Quantum bond vibrations in a C₁₈H₁₂ skeleton with one five-membered ring, two six-membered rings and one seven-membered ring

In a Su–Schrieffer–Heeger model without Coulomb terms, 18 π electrons in all, each of spin ½, move on 18 carbon atoms, bonded along 1–2–3–4–5–6–7–8–9–10–11–12–8, 1–18–17–5, 4–9, 10–16–15–14–13–11. The one-electron matrix h has −t on each of the 21 bonds, and each t is the coordinate of its own untruncated oscillator, with the potential (t − 1)²/κ and the quantum ω. In units of an unstrained bond's hopping, κ = 0.6 and ω = 0.1. Enclose the ground energy E, counted from the free oscillators' zero-point energy.

Bounds are rounded outwards (lower ones down, upper ones up), and both terms of a bond's energy are rounded so as to lower it. The tables' gaps come from the printed numbers.

At t = 1, det(x + h) = x¹⁸ − 21x¹⁶ + 180x¹⁴ − 2x¹³ − 820x¹² + 22x¹¹ + 2164x¹⁰ − 88x⁹ − 3374x⁸ + 158x⁷ + 3026x⁶ − 124x⁵ − 1436x⁴ + 30x³ + 298x² + 2x − 17. The occupied Hückel levels are −2.530, −2.117, −1.736, −1.477, −1.398, −1.127, −1.077, −0.637, −0.281, which before rounding give −24.763. A Lewis structure that doubles 1–18, 2–3, 4–9, 5–17, 6–7, 8–12, 10–16, 11–13, 14–15, at t = 1.6, gives E ≤ −9·2.6 = −23.4.

At any geometry the electrons' energy is at least −tr|X|, with X = h − μ, and tr|X| ≤ tr(A + XA⁻¹X)/2 for every matrix A > 0. That is quadratic in the t's, so H lies above a set of softened harmonic oscillators. For μ = 0 and a diagonal A, each atom adds −A/2. A bond gains −ct², with c the mean of 1/A on its two atoms, and its ground energy is −c/(1 − κc) + (ω/2)(√(1 − κc) − 1).
A = 2.1, as in McClelland's bound, gives E ≥ −18·1.05 − 21(0.6667 + 0.0078) = −33.0645. Better, take A = 2 on the twelve atoms with two bonds and 2.4 on the six atoms with three bonds:
eight bonds of type 2–2: c = 1/2, 1 − κc = 7/10, energy −0.7143 − 0.0082
eight bonds of type 2–3: c = 11/24, 1 − κc = 29/40, energy −0.6322 − 0.0075
five bonds of type 3–3: c = 5/12, 1 − κc = 3/4, energy −0.5556 − 0.0067
So E ≥ −(12·2 + 6·2.4)/2 − 8·0.7225 − 8·0.6397 − 5·0.5623 = −32.9091.

From above, relaxing the bonds to t = 1 + κp, with p the bond order, moves the levels to −3.36, −2.87, −2.39, −2.03, −1.89, −1.56, −1.46, −0.87, −0.42, at an elastic cost of 4.479. From the unrounded levels, that determinant gives E ≤ −29.230, and mixing in states with one phonon and one electron–hole pair gives E ≤ −29.293 (30 ms). The unrounded levels' HOMO–LUMO gap goes from 0.599 to 0.881. The tables give upper minus lower bound relative to the upper bound's gain over Hückel, here 4.530. The choice A = |X|, with μ at the Fermi level, makes the inequality exact at one geometry. At the relaxed one its diagonal is 1.74, 1.81, 1.71, 2.07, 2.08, 1.80, 1.77, 2.12, 2.00, 2.07, 2.13, 1.62, 1.78, 1.85, 1.83, 1.81, 1.71, 1.81. The first two rows are worked above, and each later bound is a separate certificate with a full matrix A.
A | E ≥ | gap
a number | −33.0645 | 83%
by number of bonds | −32.9091 | 80%
|X| with every t ≈ 1.35 | −29.584 | 6.4%
|X| at the relaxed geometry | −29.513 | 4.9%
optimized (20 ms) | −29.505 | 4.7%

At the relaxed geometry the comparison potential touches the true one and is convex, so for classical nuclei that geometry is the global minimum (to 10⁻⁶ in energy). The optimized A leaves frequencies of 0.58 to 0.87 times ω. Against the determinant it loses 0.275, 2.5% of that in the potential's minimum and 97.5% in zero-point energy, while the phonon admixture gains 0.063. Uncertified:
bonds | Hückel p | relaxed t | mean t in the lower bound
1–2 | 0.62 | 1.36 | 1.36
1–18 | 0.65 | 1.40 | 1.39
2–3 | 0.68 | 1.42 | 1.41
3–4 | 0.56 | 1.33 | 1.32
4–5 | 0.48 | 1.29 | 1.29
4–9 | 0.54 | 1.33 | 1.32
5–6 | 0.53 | 1.29 | 1.30
5–17 | 0.58 | 1.36 | 1.35
6–7 | 0.76 | 1.47 | 1.46
7–8 | 0.51 | 1.29 | 1.29
8–9 | 0.49 | 1.29 | 1.29
8–12 | 0.61 | 1.38 | 1.37
9–10 | 0.50 | 1.30 | 1.29
10–11 | 0.50 | 1.31 | 1.30
10–16 | 0.58 | 1.34 | 1.34
11–12 | 0.57 | 1.33 | 1.33
11–13 | 0.55 | 1.32 | 1.32
13–14 | 0.72 | 1.44 | 1.44
14–15 | 0.61 | 1.35 | 1.35
15–16 | 0.71 | 1.44 | 1.43
17–18 | 0.65 | 1.38 | 1.39

one change | range of relaxed t | E ≥, relaxed A | E ≥, optimized A | E ≤ | gap
ω = 0.03 | as above | −29.316 | −29.315 | −29.250 | 1.4%
ω = 0.3 | as above | −30.076 | −30.017 | −29.400 | 13%
ω = 0.5 | as above | −30.638 | −30.498 | −29.490 | 21%
ω = 1 | as above | −32.046 | −31.610 | −29.668 | 40%
κ = 0.1 | 1.05 to 1.08 | −25.560 | −25.560 | −25.519 | 5.4%
κ = 0.2 | 1.10 to 1.15 | −26.354 | −26.353 | −26.275 | 5.2%
κ = 0.3 | 1.14 to 1.23 | −27.146 | −27.144 | −27.030 | 5.0%
κ = 1.2 | 1.51 to 1.99 | unstable | −34.213 | −33.823 | 4.3%
κ = 1.5 | 1.59 to 2.28 | unstable | −36.585 | −36.100 | 4.3%